A trapped particle with a non-parabolic dispersion

(a) A particle on the line has the energy K + x², with ħ = 1 and K = p⁴/4 − 4p, where p is its momentum. Enclose its lowest level, written E₀.
(b) As in (a), with K = p⁴/2 − 4p.

Bounds are rounded outwards (lower ones down, upper ones up). Gaps and percentages come from the rounded numbers as printed.

(a) In momentum space the trap acts as the kinetic energy and K as the potential. Renaming p as x gives H = −d²/dx² + V. Here V = x⁴/4 − 4x.

For real W(x), integrating ‖ψ′ + Wψ‖² by parts gives H = A†A + U, with A = d/dx + W and U = V + W′ − W². As A†A ≥ 0, E₀ ≥ inf U, and a number lies under U if the difference can be written with no negative term.

With W = ax², U = (1/4 − a²)x⁴ + (2a − 4)x, and inf U is largest near a = 0.224. For W = x²/4,
  W′ = x/2 and W² = x⁴/16
  U = 3x⁴/16 − 7x/2
  U + 22/5 = 3x⁴/16 − 7x/2 + 22/5 = (3/16)(x² − 8/3)² + (x − 7/4)² + 1/240 ≥ 0
so E₀ ≥ −22/5 = −4.4.

With W = bx² + a, U = (1/4 − b²)x⁴ − 2abx² + (2b − 4)x − a², and inf U is largest near a = −1.04 and b = 0.500. For W = x²/2 − 1,
  W′ = x and W² = x⁴/4 − x² + 1
  U = x² − 3x − 1
  U + 13/4 = x² − 3x + 9/4 = (x − 3/2)² ≥ 0
so E₀ ≥ −13/4 = −3.25.

With W = kx² + bx + a, U = (1/4 − k²)x⁴ − 2bkx³ − (2ak + b²)x² + (−2ab + 2k − 4)x + b − a², and inf U is largest near a = −1.81, b = 0.643 and k = 0.399. For W = 2x²/5 + 19x/30 − 9/5,
  W′ = 4x/5 + 19/30 and W² = 4x⁴/25 + 38x³/75 − 187x²/180 − 57x/25 + 81/25
  U = 9x⁴/100 − 38x³/75 + 187x²/180 − 23x/25 − 391/150
  U + 727/250 = (9/100)(x² − 76x/27 + 9/5)² + (73/40500)(x − 162/73)² + 469/547500 ≥ 0
so E₀ ≥ −727/250 = −2.908.

Upper bound. The mean energy of any trial state is at least E₀. Take ψ = φ = e^(−(x − 7/5)²), so that ψ′/φ = 14/5 − 2x. Averaging over the normalized φ², x is Gaussian with mean 7/5 and variance 1/4, so ⟨x⟩ = 7/5, ⟨x²⟩ = 221/100 and ⟨x⁴⟩ = 69691/10000. Then
  kinetic = ⟨4x² − 56x/5 + 196/25⟩ = 221/25 − 392/25 + 196/25 = 1
  potential = ⟨x⁴/4 − 4x⟩ = 69691/40000 − 28/5 = −154309/40000
and E₀ ≤ 1 − 154309/40000 < −2.857.

So −2.908 ≤ E₀ ≤ −2.857, a gap of 2.7% of the zero-point energy (1.87). Numerically (uncertified) E₀ ≈ −2.8882. On the same scale the lower bounds −4.400, −3.250 and −2.908 miss it by 81%, 19% and 1.1%, and the upper by 1.7%.

(b) Here V = x⁴/2 − 4x.

With W = ax², U = (1/2 − a²)x⁴ + (2a − 4)x, and inf U is largest near a = 0.414. For W = x²/2,
  W′ = x and W² = x⁴/4
  U = x⁴/4 − 3x
  U + 13/4 = x⁴/4 − 3x + 13/4 = (1/4)(x² − 2)² + (x − 3/2)² ≥ 0
so E₀ ≥ −13/4 = −3.25.

With W = bx² + a, U = (1/2 − b²)x⁴ − 2abx² + (2b − 4)x − a², and inf U is largest near a = −0.839 and b = 0.707. For W = 7x²/10 − 4/5,
  W′ = 7x/5 and W² = 49x⁴/100 − 28x²/25 + 16/25
  U = x⁴/100 + 28x²/25 − 13x/5 − 16/25
  U + 43/20 = x⁴/100 + 28x²/25 − 13x/5 + 151/100 = (169/151)(x − 151/130)² + x⁴/100 + 3x²/3775 ≥ 0
so E₀ ≥ −43/20 = −2.15.

Upper bound. Take ψ = φ = e^(−(x − 1)²), so that ψ′/φ = 2 − 2x. Averaging over the normalized φ², x is Gaussian with mean 1 and variance 1/4, so ⟨x⟩ = 1, ⟨x²⟩ = 5/4 and ⟨x⁴⟩ = 43/16. Then
  kinetic = ⟨4x² − 8x + 4⟩ = 5 − 8 + 4 = 1
  potential = ⟨x⁴/2 − 4x⟩ = 43/32 − 4 = −85/32
and E₀ ≤ 1 − 85/32 = −53/32 < −1.656.

So −2.150 ≤ E₀ ≤ −1.656, a gap of 24% of the zero-point energy (2.07). Numerically (uncertified) E₀ ≈ −1.7060. On the same scale the lower bounds −3.250 and −2.150 miss it by 75% and 21%, and the upper by 2.4%.